The Neumann gap of a polyomino of 16 squares

· · A B · ·
· · C D E ·
F G H I J K
· L M N · ·
· O P · · ·

With ∂ψ/∂n = 0 on the boundary of these 16 unit squares, the continuum −∇² has λ₁ = 0. Bound λ₂. Refine the bounds with high-order elements.

Bounds are rounded outwards (lower ones down, upper ones up). Widths come from the printed bounds.

Let m be the mean of ψ on a square. Over adjacent pairs, Σ(m − m′)² ≤ ∫|∇ψ|², and the variance within the squares is at most ∫|∇ψ|²/π². Adding the variances between and within them gives 1/λ₂ ≤ 1/a + 1/π², where a is the gap of the squares' graph Laplacian.

Dropping BD, DI, EJ, LM, MN and OP leaves a tree. Join every pair of squares by its path. By Cauchy–Schwarz, 16/a is at most the largest total length of the paths through one link.

link | smaller side | sizes | each side's summed distances to it | total length
CH | ABCDE | 5, 11 | 6, 19 | 5×11 + 11×6 + 5×19 = 216
GH | FGLO | 4, 12 | 4, 22 | 4×12 + 12×4 + 4×22 = 184
HI | IJKN | 4, 12 | 4, 22 | 4×12 + 12×4 + 4×22 = 184
GL | LO | 2, 14 | 1, 35 | 2×14 + 14×1 + 2×35 = 112
IJ | JK | 2, 14 | 1, 35 | 2×14 + 14×1 + 2×35 = 112
AC | AB | 2, 14 | 1, 33 | 2×14 + 14×1 + 2×33 = 108
CD | DE | 2, 14 | 1, 33 | 2×14 + 14×1 + 2×33 = 108
HM | MP | 2, 14 | 1, 27 | 2×14 + 14×1 + 2×27 = 96
JK | K | 1, 15 | 0, 49 | 15 + 49 = 64
LO | O | 1, 15 | 0, 49 | 15 + 49 = 64
AB | B | 1, 15 | 0, 47 | 15 + 47 = 62
DE | E | 1, 15 | 0, 47 | 15 + 47 = 62
MP | P | 1, 15 | 0, 41 | 15 + 41 = 56
FG | F | 1, 15 | 0, 37 | 15 + 37 = 52
IN | N | 1, 15 | 0, 37 | 15 + 37 = 52

So a ≥ 2/27 and λ₂ ≥ 0.0735. The full Laplacian has the diagonal (2, 2, 3, 4, 2, 1, 3, 4, 4, 3, 1, 3, 4, 2, 2, 2). With 0.27 taken off it, the pivots are 1.73, 1.15, 1.86, 1.65, 1.12, 0.730, 1.36, 1.85, 1.14, −1.60, 1.36, 1.90, 2.90, 1.67, 1.08, 0.0050. Only J's is negative, so a > 0.27 and λ₂ ≥ 0.262. From above, try a bilinear ψ with these corner values:

  ·   ·  14  15  16   ·   ·
  ·   ·  11  12  15  17   ·
−21 −18  −3   5  13  18  22
−21 −17 −12  −3   6  19  22
  · −19 −17 −11  −3   ·   ·
  · −21 −19 −18   ·   ·   ·

Summed from A to P, ∫|∇ψ|² = (60 + 52 + 832 + 328 + 84 + 76 + 796 + 868 + 772 + 604 + 76 + 156 + 600 + 868 + 48 + 220)/6 = 3220/3, ∫ψ² = (6114 + 7594 + 1810 + 4714 + 8970 + 13378 + 5998 + 814 + 1378 + 7342 + 14800 + 9582 + 4458 + 706 + 13020 + 9610)/36 = 27572/9 and ∫ψ = 1/4. Without its mean, ψ gives λ₂ ≤ 0.351. On triangles of diameter h, Crouzeix–Raviart elements with Liu's correction, and conforming linear ones, give these lower and upper bounds:

h | edges | lower | upper | width/upper | time
1 | 107 | 0.286 | 0.354 | 19% | 10 ms
1/2 | 406 | 0.304 | 0.331 | 8.2% | 20 ms
1/4 | 1580 | 0.3123 | 0.3220 | 3.0% | 30 ms
1/8 | 6232 | 0.3152 | 0.3190 | 1.2% | 0.2 s (also bounding λ₃ to λ₆)

The finest mesh also proves λ₃ ≥ ρ = 0.616. For a normalized trial state u of energy Λ < ρ and a field σ with div σ = −Λu and σ·n = 0 on the walls, let η² = ∫|σ − ∇u|². Lehmann–Goerisch gives 1/λ₂ ≤ 1/Λ + ρη²/(Λ²(ρ − Λ)).

degree | triangles | η² | lower | upper Λ | width/upper | time
2 | 64 | 0.0069 | 0.308 | 0.322 | 4.3% | 10 ms
3 | 208, graded | 9.4×10⁻⁵ | 0.31692 | 0.31712 | 0.063% | 20 ms
4 | 352, graded | 2.6×10⁻⁶ | 0.3170453 | 0.3170507 | 0.0017% | 60 ms